Ground state of 11 particles with the inverse-cube repulsion 1/r³ on a cone

11 identical classical particles lie on the cone z = ρ, ρ ≤ 1 (ρ is the distance from the z axis). Each of the 55 pairs adds v = 1/r³, with r the straight-line distance. Enclose the lowest energy E₀ over all configurations.

Bounds, including the cost of any other n, are rounded outwards (lower ones down, upper ones up). Gaps come from the printed bounds.

The tangent in r² at r = 1.48 gives v ≥ 0.77117 − 0.21125r² (rounded outwards). All points lie in a ball of squared radius 1, so Σ_pairs r² ≤ 121, and E₀ ≥ 16.8. A regular 11-gon at ρ = 1 has the distances 0.563, 1.081, 1.511, 1.819, 1.98. Unrounded, they give v = 5.59, 0.791, 0.290, 0.166, 0.129, so E₀ ≤ 76.7.

The best of 600 numerical descents (point group C2v), with its particles grouped by place on the meridian, and with distances and energies from the unrounded positions:
particles | ρ | z | azimuths φ (°) | nearest r | Σv within
1 | 0 | 0 | – | 0.699 | 0
2 | 0.494 | 0.494 | 68 248 | 0.699 | 1.0360
8 | 1 | 1 | 0 44 92 136 180 224 272 316 | 0.74 to 0.76 | 22.5540
Pairs between rows add 5.8603 (1 with 2), 2.8284 (1 with 3), 14.6589 (2 with 3). The total, verified and rounded up, gives E₀ ≤ 46.938.

Let K(x, x′) = Σ_m K_m(s, s′) cos m(φ − φ′), s being the place on the meridian. If each K_m is a positive semidefinite form in a few functions of s, then Σ_ij K, with i = j included, is a sum of squares. Subtracting it and sharing the one-body terms among the pairs gives E₀ ≥ 55 min [v − 2K(x, x′) + W(x) + W(x′)] with W = −K(x, x)/10. With functions adapted to the trial configuration above, a semidefinite program picks K at sampled positions, and the minimum is then bounded rigorously on small cells that cover all positions. Its dual, the relaxed optimum, is a pair distribution that no configuration need have. The table gives its (uncertified) particle count and mean z in zones cut midway between the rows above. Gaps are relative to 11a|v′(a)| = 80.5, with a = 0.743 the median nearest distance.
functions for m = 0, 1, … | relaxed optimum | lower bound | gap | seconds
3 1 1 | 1 at ≈0, 0.01 at 0.53, 9.99 at 1 | 26.1 | 26% | 5.7
4 2 1 1 1 | 0.53 at ≈0, 2.03 at 0.49, 8.44 at 1 | 39.68 | 9.0% | 6.5
6 4 3 2 1 1 1 | 1 at ≈0, 2.03 at 0.5, 7.97 at 1 | 46.519 | 0.52% | 7.9
7 5 5 4 3 3 2 1 1 1 | 1 at ≈0, 2.07 at 0.5, 7.93 at 1 | 46.757 | 0.22% | 8.2
10 8 7 6 5 5 4 4 3 2 2 1 1 1 | 1 at ≈0, 2.05 at 0.5, 7.95 at 1 | 46.813 | 0.16% | 11

A harmonic costs nothing on a thin ring where its own sum vanishes. On the trial's largest row, the unrounded angles give Σ_ij cos m(φ − φ′) = 0, 0.04, 0, 0.03, 0, 0.32, 0, 62.7, 0, 1.03, 0, 0.23, 0 for m = 1 to 13. Of the best kernel's gap of 0.125 (with shares from unrounded values), 44% is the trial's Σ_ij K, led by m = 2 (39%) and m = 6 (3%). Passing from sampled positions to whole cells loses 18%, and the rest is pairs above the minimum.

The number n of particles with z < 0.75 is 3 in the trial and 3.05 in the best kernel's relaxed optimum. Once n is fixed, pairs with two, one or no particles there can have separate minima. For n = 3 a new kernel gives 3 × 0.2780654 + 24 × 0.9601316 + 28 × 0.8201669 ≥ 46.842. One more kernel is made for n = 0 to 2 together and one for n = 4 to 11 together (35 s in all), and each n takes the best bound from any kernel, the earlier ones included:
n | E, at least
0 | 53.503
1 | 53.193
2 | 49.520
3 | 46.842
4 | 48.316
5 | 50.822
6 to 11 | 53.123
Every ground state thus has n = 3, and any other n costs at least 1.3 more. In all, 46.842 ≤ E₀ ≤ 46.938, a gap of 0.12% against the tangent's 37%.